Quantum bond vibrations in an acyclic C₁₄H₁₆ skeleton

In a Su–Schrieffer–Heeger model without Coulomb terms, 14 π electrons in all, each of spin ½, move on 14 carbon atoms, bonded along 1–2–3–4–5–6–7–8–9–10–11, 4–13–14, 5–12. The one-electron matrix h has −t on each of the 13 bonds, and each t is the coordinate of its own untruncated oscillator, with the potential (t − 1)²/κ and the quantum ω. In units of an unstrained bond's hopping, κ = 0.6 and ω = 0.1. Enclose the ground energy E, counted from the free oscillators' zero-point energy.

Bounds are rounded outwards (lower ones down, upper ones up), and both terms of a bond's energy are rounded so as to lower it. The tables' gaps come from the printed numbers.

At t = 1, det(x + h) = (x − 1)(x + 1)(x³ + x² − 3x − 1)(x³ + x² − 2x − 1)(x³ − x² − 3x + 1)(x³ − x² − 2x + 1). The occupied Hückel levels are −2.170, −1.802, −1.481, −1.247, −1.000, −0.445, −0.311, which before rounding give −16.913. A Lewis structure that doubles 1–2, 3–4, 5–12, 6–7, 8–9, 10–11, 13–14, at t = 1.6, gives E ≤ −7·2.6 = −18.2.

At any geometry the electrons' energy is at least −tr|X|, with X = h − μ, and tr|X| ≤ tr(A + XA⁻¹X)/2 for every matrix A > 0. That is quadratic in the t's, so H lies above a set of softened harmonic oscillators. For μ = 0 and a diagonal A, each atom adds −A/2. A bond gains −ct², with c the mean of 1/A on its two atoms, and its ground energy is −c/(1 − κc) + (ω/2)(√(1 − κc) − 1).
A = 2, as in McClelland's bound, gives E ≥ −14·1 − 13(0.7143 + 0.0082) = −23.3925. Better, take A = 1.5 on the four atoms with one bond, 2 on the eight atoms with two bonds and 2.4 on the two atoms with three bonds:
three bonds of type 1–2: c = 7/12, 1 − κc = 13/20, energy −0.8975 − 0.0097
one bond of type 1–3: c = 13/24, 1 − κc = 27/40, energy −0.8025 − 0.009
five bonds of type 2–2: c = 1/2, 1 − κc = 7/10, energy −0.7143 − 0.0082
three bonds of type 2–3: c = 11/24, 1 − κc = 29/40, energy −0.6322 − 0.0075
one bond of type 3–3: c = 5/12, 1 − κc = 3/4, energy −0.5556 − 0.0067
So E ≥ −(4·1.5 + 8·2 + 2·2.4)/2 − 3·0.9072 − 1·0.8115 − 5·0.7225 − 3·0.6397 − 1·0.5623 = −23.027.

From above, relaxing the bonds to t = 1 + κp, with p the bond order, moves the levels to −2.90, −2.50, −2.08, −1.80, −1.48, −0.79, −0.59, at an elastic cost of 3.710. From the unrounded levels, that determinant gives E ≤ −20.541, and mixing in states with one phonon and one electron–hole pair gives E ≤ −20.572 (30 ms). The unrounded levels' HOMO–LUMO gap goes from 0.622 to 1.186. The tables give upper minus lower bound relative to the upper bound's gain over Hückel, here 3.659. The choice A = |X|, with μ at the Fermi level, makes the inequality exact at one geometry. At the relaxed one its diagonal is 1.39, 1.92, 1.70, 2.04, 2.17, 1.73, 1.81, 1.80, 1.75, 1.91, 1.41, 1.29, 1.89, 1.44. The first two rows are worked above, and each later bound is a separate certificate with a full matrix A.
A | E ≥ | gap
a number | −23.3925 | 77%
by number of bonds | −23.027 | 67%
|X| with every t ≈ 1.39 | −21.255 | 19%
|X| at the relaxed geometry | −20.710 | 3.8%
optimized (9 ms) | −20.708 | 3.7%

At the relaxed geometry the comparison potential touches the true one and is convex, so for classical nuclei that geometry is the global minimum (to 10⁻⁶ in energy). The optimized A leaves frequencies of 0.63, 0.64, 0.65, 0.67, 0.69, 0.72, 0.74, 0.78, 0.82, 0.83, 0.84, 0.85, 0.86 times ω. Against the determinant it loses 0.167, 1.0% of that in the potential's minimum and 99.0% in zero-point energy, while the phonon admixture gains 0.031. Uncertified:
bonds | Hückel p | relaxed t | mean t in the lower bound
1–2 | 0.86 | 1.54 | 1.54
2–3 | 0.50 | 1.25 | 1.26
3–4 | 0.72 | 1.48 | 1.47
4–5 | 0.39 | 1.21 | 1.21
4–13 | 0.44 | 1.22 | 1.23
5–6 | 0.45 | 1.23 | 1.23
5–12 | 0.79 | 1.51 | 1.50
6–7 | 0.77 | 1.50 | 1.49
7–8 | 0.52 | 1.26 | 1.27
8–9 | 0.76 | 1.50 | 1.49
9–10 | 0.49 | 1.24 | 1.25
10–11 | 0.86 | 1.55 | 1.54
13–14 | 0.89 | 1.55 | 1.55

one change | range of relaxed t | E ≥, relaxed A | E ≥, optimized A | E ≤ | gap
ω = 0.03 | as above | −20.592 | −20.592 | −20.551 | 1.1%
ω = 0.3 | as above | −21.045 | −21.030 | −20.627 | 11%
ω = 0.5 | as above | −21.380 | −21.340 | −20.675 | 18%
ω = 1 | as above | −22.218 | −22.075 | −20.772 | 34%
κ = 0.1 | 1.04 to 1.09 | −17.542 | −17.542 | −17.513 | 4.8%
κ = 0.2 | 1.07 to 1.18 | −18.173 | −18.172 | −18.117 | 4.6%
κ = 0.3 | 1.11 to 1.27 | −18.804 | −18.803 | −18.725 | 4.3%
κ = 1.2 | 1.36 to 2.14 | −24.581 | −24.578 | −24.367 | 2.8%
κ = 1.5 | 1.41 to 2.43 | −26.546 | −26.544 | −26.308 | 2.5%